Delsarte–Yudin bounds for 90 particles on the sphere S² with the Gaussian core exp(−20r²)

N = 90 classical particles lie on the unit sphere in ℝ³, and r is the chord between two. The energy E sums exp(−20r²) over all 4005 pairs, and E₀ is its minimum.

Bounds are rounded outwards (lower ones down, upper ones up). Gaps come from the printed bounds, and shares of the gap are rounded so that they add up.

With t = x·y = 1 − r²/2, a pair has f(t) = exp(40t − 40). The zonal polynomials of S² are P₁ = t, P₂ = (3t² − 1)/2, P₃ = (5t³ − 3t)/2, P₄ = (35t⁴ − 30t² + 3)/8, P₅ = (63t⁵ − 70t³ + 15t)/8, P₆ = (231t⁶ − 315t⁴ + 105t² − 5)/16, P₇ = (429t⁷ − 693t⁵ + 315t³ − 35t)/16, … By the addition theorem, each structure factor S_k = 1 + (1/45) Σ_pairs P_k(t) is a sum of squares. For h = Σ c_k P_k,
E = 4050 c₀ − 45 h(1) + Σ_pairs (f − h) + 45 Σ_(k≥1) c_k S_k,
so E₀ ≥ 4050 c₀ − 45 h(1) if h ≤ f and c₁, c₂, … ≥ 0.

Where should h touch f? The uniform moments are ⟨t^j⟩ = 0, 1/3, 0, 1/5, 0, 1/7, 0, 1/9, 0, … If S₁ to S_m vanished, a particle's 89 partners would have Σ t^j = 90⟨t^j⟩ − 1 = −1, 29, −1, 17, −1, 83/7, −1, 9, −1, … up to j = m. Rule m, the Gauss or Radau quadrature for these sums, puts w partners at each root t of a polynomial. As f's derivatives are nonnegative, its Hermite interpolant there is an h ≤ f. Each has c_k ≥ 0, and proves E₀ ≥ 45 Σ w f. The last column is the rule's own 1 + Σ w P_(m+1)(t), which no real configuration can make negative. The table skips some m, and its entries are calculated from the unrounded t and w.
m | polynomial | t (w) | f(t) | lower bound | S_(m+1)
1 | 89t + 1 | −0.011 (89) | 2.7×10⁻¹⁸ | 1×10⁻¹⁴ | −43
2 | (t + 1)(22t − 7) | −1 (22.24), 7/22 (66.76) | 1.8×10⁻³⁵, 1.431×10⁻¹² | 4×10⁻⁹ | −48
3 | 43t² + t − 14 | −0.582 (44.47), 0.559 (44.53) | 3.2×10⁻²⁸, 2.191×10⁻⁸ | 4×10⁻⁵ | −33
4 | (t + 1)(35t² − 13t − 7) | −1 (9.88), −0.299 (45.57), 0.670 (33.56) | 1.8×10⁻³⁵, 2.8×10⁻²³, 1.847×10⁻⁶ | 0.002 | −35
6 | (t + 1)(91t³ − 35t² − 39t + 7) | −1 (5.55), −0.581 (29.2), 0.165 (34.49), 0.800 (19.76) | 1.8×10⁻³⁵, 3.4×10⁻²⁸, 3.2×10⁻¹⁵, 0.0003368 | 0.2 | −28
7 | 259t⁴ + 14t³ − 216t² − 6t + 21 | −0.863 (15.43), −0.349 (28.93), 0.321 (28.96), 0.837 (15.68) | 4.3×10⁻³³, 3.6×10⁻²⁴, 1.620×10⁻¹², 0.001478 | 1.0 | −23
11 | 2079t⁶ + 231t⁵ − 2730t⁴ − 210t³ + 875t² + 35t − 40 | −0.934 (7.55), −0.668 (15.9), −0.254 (20.63), 0.214 (20.66), 0.629 (16.03), 0.902 (8.22) | 2.5×10⁻³⁴, 1.0×10⁻²⁹, 1.6×10⁻²², 2.192×10⁻¹⁴, 3.626×10⁻⁷, 0.01994 | 7.37 | −17
15 | degree 8 | −0.962 (4.31), −0.808 (9.48), …, 0.459 (13.92), 0.733 (10.51), 0.919 (6.09) | 8.1×10⁻³⁵, 4.0×10⁻³², …, 4.030×10⁻¹⁰, 2.315×10⁻⁵, 0.03905 | 10.706 | −6.7
16 | (t + 1)(2431t⁸ − 4004t⁶ + 2002t⁴ − 308t² + 7) | −1 (1), −0.920 (6), …, 0.478 (13.14), 0.739 (10.12), 0.920 (6) | 1.8×10⁻³⁵, 4.5×10⁻³⁴, …, 8.524×10⁻¹⁰, 2.898×10⁻⁵, 0.04001 | 10.813 | 0
The rule for m = 17 is the same. Rule 16 has S₁₈ = 20, S₁₉ = 0, S₂₀ = −6.3, S₂₁ = 0, S₂₂ = −0.35.

Rule 16 violates S₂₀ ≥ 0. Linear programs go further, with h ≤ f proved in interval arithmetic.
degree | k > 16 held at S_k ≈ 0 | nearest shells t (w) with w ≥ 0.01, uncertified | lower bound | next S_k ≤ −0.002 (k ≤ 42) | seconds
20 | 20 | 0.482 (12.9), 0.74 (10.05), 0.92 (5.99) | 10.826 | S₂₁ = −5.3 | 0.08
21 | 19, 20, 21 | 0.486 (12.62), 0.74 (9.98), 0.92 (5.98) | 10.835 | S₂₂ = −8.5 | 0.08
22 | 19, 20, 21, 22 | 0.498 (11.58), 0.742 (9.84), 0.92 (5.96) | 10.852 | S₂₃ = −8.3 | 0.1
23 | 19, 20, 21, 22, 23 | 0.52 (9.14), 0.744 (9.62), 0.92 (5.94) | 10.870 | S₂₄ = −9.2 | 0.1
42 | 19, 20, 21, 22, 23, 24, 25, 26, 27, 28, 29, 32, 33, 34, 37, 38, 39, 40, 41, 42 | 0.695 (5.48), 0.769 (5.41), 0.921 (5.83) | 10.949 | – | 0.3

The best of 1000 numerical descents has, numerically, the point group D3, 15 kinds of site and the Delaunay coordinations 5 (×12), 6 (×78), with t from −1 to 0.932. Its verified energy gives 10.949 ≤ E₀ ≤ 11.213. Relative to the upper bound, the gap is 100% at degree 1, 100% at 2, 100% at 3, 100% at 4, 98% at 6, 91% at 7, 34% at 11, 4.5% at 15, 3.6% at 16, 3.5% at 20, 3.4% at 21, 3.2% at 22, 3.1% at 23 and 2.4% at 42.

Of the remaining gap of 0.264, Σ (f − h) supplies 45.2% (all shares are uncertified, and from unrounded values). Here the trial's pairs are assigned to the relaxed optimum's nearest shell in t, for the first 7 of 19:
r | partners, relaxed | partners, trial | share of gap
0.399 | 5.83 | 5.87 | 41.5%
0.679 | 5.41 | 5.6 | 2.8%
0.781 | 5.48 | 5.6 | 0.6%
1.010 | 9.65 | 9.6 | 0.3%
1.132 | 4.92 | 5.2 | under 0.1%
1.289 | 6.52 | 5.2 | under 0.1%
1.332 | 5.81 | 6.73 | under 0.1%
The S_k supply 54.8%, with 26.8% from those that the next table leaves out. Forbidding P_k at degree 42 adds the last column to the relative gap. A 0 means zero within the solvers' tolerance.
k | c_k | relaxed S_k | trial S_k | share of gap | loss
1 | 0.0250 | 0 | 0 | 0% | 98%
2 | 0.0392 | 0 | 0.00012 | 0.1% | 98%
12 | 0.0147 | 0 | 0.020 | 5.1% | 26%
14 | 0.00477 | 0 | 0.034 | 2.8% | 9.1%
15 | 0.00205 | 0 | 0.10 | 3.6% | 4.0%
16 | 0.000571 | 0 | 0.62 | 6.0% | 0.45%
17 | 0 | 6.4 | 7.4 | 0% | 0
18 | 0 | 8.6 | 5.1 | 0% | 0
19 | 0.000275 | 0 | 0.16 | 0.8% | 0.34%
20 | 0.000605 | 0 | 0.93 | 9.6% | 0.65%

No slack term can exceed the gap, so a ground state has every r ≥ 0.14 (by interval bounds on the last f − h; the trial's least is 0.369) and S₁ ≤ 0.264/(45c₁) ≤ 0.24, or |Σx| ≤ 4.7.